Is there a gap in a qubit chain with the moves 010 ↔ 101, 011 ↔ 110 and 100 ↔ 111?

Each site of an infinite chain has the states |0⟩, |1⟩, and H = Σhᵢ, where hᵢ acts on 3 consecutive sites as 2P₁ + P₂ + P₃, with orthogonal projectors on
P₁: 3|010⟩ − 2|101⟩
P₂: 3|011⟩ − 2|110⟩
P₃: |100⟩ − |111⟩
Bound Δ, the infimum of the positive spectrum over all finite defects and domain walls between zero-energy states.

All bounds are rounded outwards (lower ones down, upper ones up). The percentage width comes from the printed bounds, as does the percentage after “at least”, which is rounded down.

Up to period 3, the repeating pattern on which no term acts is 0.

Upper bounds. H maps a finite defect in such patterns only to other shapes and positions of it, and any positive level among these is at least Δ (z is the Bloch phase per step, tried at ±1). A search of hundreds of defects for low levels gave this example:
- …000 11 000… reaches more than 1000 shapes. Keeping 3, 10, 40, 200, 1000 of them, always adding the narrowest neighbour (widths up to 4, 6, 8, 11, 13), and minimizing ⟨H²⟩/⟨H⟩, which ignores zero modes, gives Δ ≤ 0.577, 0.444, 0.398, 0.380, 0.376, the last at z = 1.

On 4 sites, h₁+h₂ splits the strings on which it acts into connected classes:
0010 0101 1000 1011 1110: [[36,−24,0,0,0], [−24,52,0,−24,0], [0,0,13,0,−13], [0,−24,0,34,−12], [0,0,−13,−12,21]]/26, characteristic polynomial x(2197x⁴ − 13182x³ + 25415x² − 18460x + 3980), eigenvalues 0, 0.371, 1.03, 1.56, 3.04
0011 0110 1001 1100 1111: [[18,−12,0,0,0], [−12,26,0,−12,0], [0,0,13,0,−13], [0,−12,0,21,−13], [0,0,−13,−13,26]]/26, characteristic polynomial x(26x² − 25x + 5)(26x² − 79x + 59), eigenvalues 0, (25 − √105)/52, (25 + √105)/52, (79 − √105)/52, (79 + √105)/52
0100 0111 1010 1101: [[49,−13,−24,0], [−13,31,0,−12], [−24,0,52,−24], [0,−12,−24,24]]/26, characteristic polynomial 4394x⁴ − 26364x³ + 47983x² − 27534x + 144, eigenvalues 0.00528, 1.27, 1.53, 3.19

On 5 sites, h₁+h₂+h₃ has these classes:
the 10 strings connected to 00010: eigenvalues 0.00544, 0.407, 0.614, 1.19, …
the 10 strings connected to 00011: eigenvalues 0.0316, 0.293, 0.551, 0.917, …
the 10 strings connected to 00100: eigenvalues 0.0111, 0.291, 0.599, 0.715, …

Lower bounds. Let εₘ be the least nonzero level of m consecutive terms with open ends. Terms more than 2 apart commute, so their products are ≥ 0, and ‖h‖ ≤ 2. Squaring the block and adding its translates, as Knabe did, then gives Δ ≥ (mεₘ − 2² × 2)/(m − 2), which no length below makes positive. More flexibly, a semidefinite program makes Σᵢⱼhᵢhⱼ/(m − |i − j|) − γΣhᵢ/m + Y⊗1 − 1⊗Y ≥ 0 on the block, where Y acts on the excited states of m − 1 terms, within each class of strings that they connect. Over all translates Y cancels and only distant products are missing, so H² ≥ γH and Δ ≥ γ.
m | largest matrix | εₘ ≥ | in the class of | unknowns in Y | γ | seconds
3 | 10 | 0.00543 | 00010 | 30 | fails (≈ −0.75) | 0.01
4 | 21 | 0.0310 | 000011 | 165 | 0.0537 | 0.03
5 | 42 | 0.0503 | 0000100 | 672 | 0.150 | 0.2
6 | 85 | 0.0725 | 00000011 | 2709 | 0.218 | 3
7 | 170 | 0.0933 | 000000100 | – | not run | 0.04

What mattered at m = 5. Each version of that inequality is limited by a worst block state (uncertified), whose products at distance 0, 1, … add up to about the best γ, in units of its energy. With Y = 0 it has 16, 15, 34, 25, 10% of its energy on successive terms, whereas Y forces equal shares.
version | % of its energy in the leading parts of h | products by distance | γ
Y = 0 | P₃: 42, P₁: 30, P₂: 28 | 1.297, −0.577, −1.347, 0.117, 0.003 | none
no products beyond distance 2 | P₂: 59, P₁: 25, P₃: 16 | 1.254, −0.833, −0.443 | none
full | P₂: 53, P₁: 29, P₃: 18 | 1.296, −0.883, −0.391, 0.074, 0.055 | 0.150

So 0.218 ≤ Δ ≤ 0.376, a width of 42% of the upper bound. The level ε₇ ≤ 0.0934, with 9, 8, 22, 23, 19, 13, 6% of its energy on successive terms, lies at least 57% below Δ: the ends put it inside the bulk gap.